The ground-state spin of spins 1 and 2 on a pair of butterflies linked at the wing tips

Sites 1, 6 have spin s = 2; sites 2, 3, 4, 5, 7, 8 have spin s = 1. H = Σ J Sᵢ·Sⱼ over 12 bonds:
J = 4 on 4–8
J = 3 on 2–3, 2–4, 5–7, 5–8
J = 1 on 1–2, 1–3, 3–7, 5–6, 6–7
J = −1 on 1–4, 6–8
Without diagonalizing, which total spin from 0 to 10 has the least energy E(S)? M is the total Sᶻ.

Bounds are rounded outwards (lower ones down, upper ones up). Differences and the percentage come from the printed bounds.

Lieb–Mattis fails on the loop 1–2–3–1, with its 3 antiferromagnetic bonds. A best collinear state turns 2, 6, 7, 8 down and frustrates 1–3, 6–7, for an energy −29 + 2×4 = −21 and |M| = 0.

S(A) sums the spins on the sites A, and a ⊗ b → c gives the sizes of two spins and of their sum. In a coupled state Sᵢ acts as gᵢS(A) (projection theorem), with g = 1 at first. Joining A to B adds the energy K times the product S(A)·S(B), where K = Σ J gᵢgⱼ over the bonds between them:
  Align S(1,4,5) to 4: g = 1/4 for s = 1 and 1/2 for s = 2, inner bonds −1×2 = −2.
  Align S(2,7) to 2: g = 1/2.
  Align S(6,8) to 3: g = 1/3 for s = 1 and 2/3 for s = 2, inner bonds −1×2 = −2.
  S(1,4,5) with S(6,8), 4 ⊗ 3 → 1: product (2 − 20 − 12)/2 = −15, K = 4×(1/4)×(1/3) + 1×(1/4)×(2/3) + 3×(1/4)×(1/3) = 0.75, energy −11.25; g scales by (20 − 15)/2 = 5/2 and −3/2.
  S(1,4,5,6,8) with S₃, 1 ⊗ 1 → 2: product (6 − 2 − 2)/2 = 1, K = 1×(5/4) = 1.25, energy 1.25; g scales by 1/2 and 1/2.
  S(1,3,4,5,6,8) with S(2,7), 2 ⊗ 2 → 0: product (0 − 6 − 6)/2 = −6, K = 1×(1/2)×(5/8) + 3×(1/2)×(1/2) + 1×(1/2)×(1/2) + 2×3×(5/16)×(1/2) + 1×(−1/2)×(1/2) = 2, energy −12.
So min E ≤ −2×2 − 11.25 + 1.25 − 12 = −26, with S = 0. A matrix-product state certifies E(0) ≤ −28.136. Any sector with a lower bound above that is out.

Split H − 6M into solvable pieces, whose minima add up to a lower bound. M′ is a piece's own M:
  −S₁·S₄ is least at 2 ⊗ 1 → 3: −2; likewise S₆·S₈
  S₂·S₃ − M′ is least at 1 ⊗ 1 → 0: −2 − 1×0 = −2; likewise S₅·S₇
  2 S₂·S₄ − 2M′ is least at 1 ⊗ 1 → 0: 2×(−2) − 2×0 = −4; likewise S₅·S₈
  S₃·S₇ − 2M′ is least at 1 ⊗ 1 → 1: −1 − 2×1 = −3
  4 S₄·S₈ − 4M′ is least at 1 ⊗ 1 → 0: 4×(−2) − 4×0 = −8
  S₂·S(3,4) is least at 1 ⊗ 2 → 1: −3; likewise S₅·S(7,8)
  0.5 S(1,2,3)² − 3M′ is least at spin 2: 0.5×6 − 3×2 = −3; likewise S(5,6,7)²
Bonds in several pieces get their full J: 3×1 = 3 on 2–3; 2 + 1 = 3 on 2–4 (and bonds equivalent by symmetry). The pieces' fields total 3 on 1, 6; 3 + 2 + 1 = 6 on 2, 3, 5, 7; 4 + 2 = 6 on 4, 8. The field missing on single spins costs at most 2×3×2 = 12. Subtract the squares' s(s+1) terms, 10. The sum is −2×2 − 2×2 − 2×4 − 3 − 8 − 2×3 − 2×3 − 12 − 10 = −61, so at M = S, E(S) ≥ −61 + 6S. That reaches −28.136 at S ≈ 5.48, and excludes S ≥ 6.

A moment bound minimizes ⟨H⟩ requiring only ⟨O†O⟩ ≥ 0 for spin polynomials O of a given degree (at degree 3, scalars and vectors on connected sites), and that S² acts as S(S+1) in the moments used. Optimality adds two facts about a sector's lowest state: ⟨[H, Sᵢ·Sⱼ×Sₖ]⟩ = 0, and ⟨[O, [H, O]]⟩ ≥ 0 for O = Σ c Sᵢ·Sⱼ. Certified bounds on E(S) (costs are for S = 0), with a dash where one wasn't run:
S | multiplets | degree 1 (16 moments, <0.1 s) ≥ | degree 2 (230, <0.1 s) ≥ | + optimality (230, 0.2 s) ≥ | + degree 3 (999, 1 s) ≥ | trial ≤
0 | 135 | −41.266 | −28.780 | −28.678 | −28.183 | −28.136
1 | 365 | −41.029 | −28.652 | −28.552 | −28.054 | −27.948
2 | 495 | −40.549 | −28.337 | −28.233 | −27.742 | –
3 | 505 | −39.811 | −27.796 | – | – | –
4 | 421 | −38.626 | −26.836 | – | – | –
5 | 292 | −36.564 | −24.150 | – | – | –
The spins not listed are already excluded.

Degree 1 removes none; degree 2 removes S = 3, 4 and 5; optimality removes none; degree 3 removes S = 1 and 2. E(0) is enclosed to 0.047 (0.17% of 28.136). So the ground state has S = 0, as the collinear state suggests. The lowest level of another spin lies between −28.054 + 28.136 = 0.082 and −27.948 + 28.183 = 0.235 higher. In H − hM, no higher spin crosses before h = 0.082.

Uncertified, symmetrized ⟨Sᵢ·Sⱼ⟩ at S = 0 in the last relaxation (trial state in brackets), for one bond of each symmetry class: −1.54 (−1.55) on 1–2, −0.08 (−0.05) on 1–3, 1.61 (1.62) on 1–4, −1.21 (−1.21) on 2–3, −1.21 (−1.21) on 2–4, −1.33 (−1.33) on 3–7, −1.46 (−1.46) on 4–8.